Ground-state bootstrap of a soft mode with two components

On the whole of ℝ², with ħ = 1, H = ½(p_x² + p_y²) + V and
  V = 3(x² + y²) − (x² + y²)² − x²y² + 0.5(x² + y²)³ + x.
Bound the ground energy E₀ on both sides.

Bounds, including derived ones, are rounded outwards (lower ones down, upper ones up). Widths and growth factors come from the printed numbers, and keep two significant digits.

Expanded, V = 0.5x⁶ + 1.5x⁴y² + 1.5x²y⁴ + 0.5y⁶ − x⁴ − 3x²y² − y⁴ + 3x² + 3y² + x. The ground state is invariant under y → −y. The partial derivatives of V are
  V_x = 3x⁵ + 6x³y² + 3xy⁴ − 4x³ − 6xy² + 6x + 1
  V_y = 3x⁴y + 6x²y³ + 3y⁵ − 6x²y − 4y³ + 6y
Stationarity, ⟨[H, O]⟩ = 0, gives
  O = xp_x: ⟨p_x²⟩ = 3⟨x⁶⟩ + 6⟨x⁴y²⟩ + 3⟨x²y⁴⟩ − 4⟨x⁴⟩ − 6⟨x²y²⟩ + 6⟨x²⟩ + ⟨x⟩
  O = yp_y: ⟨p_y²⟩ = 3⟨x⁴y²⟩ + 6⟨x²y⁴⟩ + 3⟨y⁶⟩ − 6⟨x²y²⟩ − 4⟨y⁴⟩ + 6⟨y²⟩
  O = p_x: 3⟨x⁵⟩ + 6⟨x³y²⟩ + 3⟨xy⁴⟩ − 4⟨x³⟩ − 6⟨xy²⟩ + 6⟨x⟩ + 1 = 0
So E₀ = ⟨ε⟩, with ε = 2x⁶ + 6x⁴y² + 6x²y⁴ + 2y⁶ − 3x⁴ − 9x²y² − 3y⁴ + 6x² + 6y² + 1.5x.

Every state has ⟨O†O⟩ ≥ 0, and the ground state also has ⟨O†[H, O]⟩ ≥ 0, as O cannot lower its energy. For O = ∂_x + W, with a polynomial W, these are ⟨P⟩ ≥ 0 and ⟨N⟩ ≥ 0, where
  P = xV_x + W² − W_x, N = ½V_xx − 2WV_x + 0.5|∇W|², and likewise in the other variables.

From below:
  O = ∂_x + 0.5 + 2.2x − 0.2xy²: P₁ = 3x⁶ + 6x⁴y² + 3.04x²y⁴ − 4x⁴ − 6.88x²y² − 0.2xy² + 10.84x² + 0.2y² + 3.2x − 1.95
  O = ∂_y + 2.2y − 0.2x²y: P₂ = 3.04x⁴y² + 6x²y⁴ + 3y⁶ − 6.88x²y² − 4y⁴ + 0.2x² + 10.84y² − 2.2
  ε − 0.49P₁ − 0.49P₂ + 0.01V_x = 0.53x⁶ + 1.5704x⁴y² + 1.5704x²y⁴ + 0.53y⁶ + 0.03x⁵ + 0.06x³y² + 0.03xy⁴ − 1.04x⁴ − 2.2576x²y² − 1.04y⁴ − 0.04x³ + 0.038xy² + 0.5904x² + 0.5904y² − 0.008x + 2.0435
This equals 2.04 + Σ vᵀGv, where the positive pivots of G's Gaussian elimination show that it is a sum of squares:
  v = (xy², x³, x², x, 1), G = [0.6904, 0.4702, 0.043, −0.5888, 0.004; 0.4702, 0.53, 0.015, −0.53, 0.0034; 0.043, 0.015, 0.02, −0.0234, −0.0002; −0.5888, −0.53, −0.0234, 0.5908, −0.004; 0.004, 0.0034, −0.0002, −0.004, 0.0035], pivots ≈ 0.69, 0.21, 0.016, 0.0081, 0.0035
  v = (y³, x²y, xy, y), G = [0.53, 0.44, 0.015, −0.52; 0.44, 0.63, −0.013, −0.56; 0.015, −0.013, 0.04, 0.015; −0.52, −0.56, 0.015, 0.5904], pivots ≈ 0.53, 0.26, 0.037, 0.0099
Hence E₀ ≥ 2.04.

From above:
  O = ∂_x + 2.9x: N₃ = −17.4x⁶ − 34.8x⁴y² − 17.4x²y⁴ + 30.7x⁴ + 43.8x²y² + 1.5y⁴ − 40.8x² − 3y² − 5.8x + 7.205
  O = ∂_y + 2.8y: N₄ = −16.8x⁴y² − 33.6x²y⁴ − 16.8y⁶ + 1.5x⁴ + 42.6x²y² + 29.9y⁴ − 3x² − 39.6y² + 6.92
  −ε − 0.2N₃ − 0.2N₄ + 0.1V_x = 1.48x⁶ + 4.32x⁴y² + 4.2x²y⁴ + 1.36y⁶ + 0.3x⁵ + 0.6x³y² + 0.3xy⁴ − 3.44x⁴ − 8.28x²y² − 3.28y⁴ − 0.4x³ − 0.6xy² + 2.76x² + 2.52y² + 0.26x − 2.725
This equals −2.75 + Σ vᵀGv:
  v = (xy², x³, x², x, 1), G = [2, 1.06, 0.08, −2.11, −0.1; 1.06, 1.48, 0.15, −1.8, −0.084; 0.08, 0.15, 0.16, −0.116, −0.009; −2.11, −1.8, −0.116, 2.778, 0.13; −0.1, −0.084, −0.009, 0.13, 0.025], pivots ≈ 2.0, 0.92, 0.14, 0.030, 0.019
  v = (y³, x²y, xy, y), G = [1.36, 1.1, 0.15, −1.64; 1.1, 2.2, 0.22, −2.1; 0.15, 0.22, 0.14, −0.2; −1.64, −2.1, −0.2, 2.52], pivots ≈ 1.4, 1.3, 0.12, 0.073
Hence E₀ ≤ 2.75.

Give weight 1 to x and y and weight 3 to each momentum. Both conditions, for all O up to a total weight, and stationarity, for products of two such O, form a semidefinite program in the moments. Its least and greatest ⟨H⟩ bound E₀, and its duals are checked exactly. The width between the bounds is relative to the zero-point energy, E₀ − min V ≈ 2.26.

constraints | free moments | lower | upper | width | seconds
⟨V⟩ with position moments only | 15 | −0.0842 | none | — | 0.02
weight 3, without ⟨O†[H, O]⟩ ≥ 0 | 14 | 2.073 | none | — | 0.02
weight 3 (12 operators) | 19 | 2.073 | 2.59 | 0.23 | 0.05
weight 4 (21 operators) | 34 | 2.158 | 2.236 | 0.035 | 0.1
weight 5 (33 operators) | 52 | 2.17230 | 2.1759 | 0.0016 | 0.3
weight 6 (51 operators) | 70 | 2.172758 | 2.172878 | 5.3×10⁻⁵ | 1
weight 7 (75 operators) | 97 | 2.17278196 | 2.17278273 | 3.4×10⁻⁷ | 3
weight 8 (105 operators) | 130 | 2.17278202 | 2.17278204 | 8.8×10⁻⁹ | 9

Trial states give E₀ ≤ 2.1741 (Hartree product) and E₀ ≤ 2.17278204 (44 oscillator states a variable). The bootstrap's upper bound passes the first at weight 6.

With constraints left out at weight 5, each bound's distance from the opposite end of the best interval, [2.17278202, 2.17278204], grows by the factor in brackets:

restriction | lower | upper
no O above weight 3 mixes variables | 2.149 (×49) | 2.242 (×22)
⟨O†O⟩ only without momenta | 1.83 (×710) | 2.41 (×76)
⟨O†[H, O]⟩ ≥ 0 only to weight 4, stationarity kept | 2.17188 (×1.9) | 2.193 (×6.5)
⟨O†O⟩ only to weight 4 | 2.159 (×29) | 2.230 (×18)
no O of weight 5 acts on y | 2.1637 (×19) | 2.219 (×15)

The same constraints bound other means. The further columns are uncertified.

mean of | certified at weight 5 | a loose optimum at weight 3, without ⟨O†[H, O]⟩ ≥ 0 | Hartree product state
x | [−0.1898, −0.1882] | −0.22 | −0.19
x² | [0.2496, 0.2509] | 0.28 | 0.25
y² | [0.21777, 0.21865] | 0.24 | 0.22
x²y² | [0.05311, 0.05399] | 0.069 | 0.054
x⁴ | [0.1736, 0.1756] | 0.23 | 0.17
p_x² | [1.1738, 1.1765] | 1.08 | 1.18

O = y + 0.01xy − 0.01x²y − 0.05y³ has zero mean, ⟨O[H, O]⟩ ≤ 0.4647 and ⟨O²⟩ ≥ 0.2027, so E₁ − E₀ ≤ 2.293 (diagonalization gives 2.290). The variance of y is at least 0.217, so the dipole sum rule makes its polarizability at least 4 × 0.217² ≥ 0.188. The harmonic approximation min V + ½Σω, with min V ≈ −0.084 and ω ≈ 2.38, 2.41, gives 2.311, which is provably too high.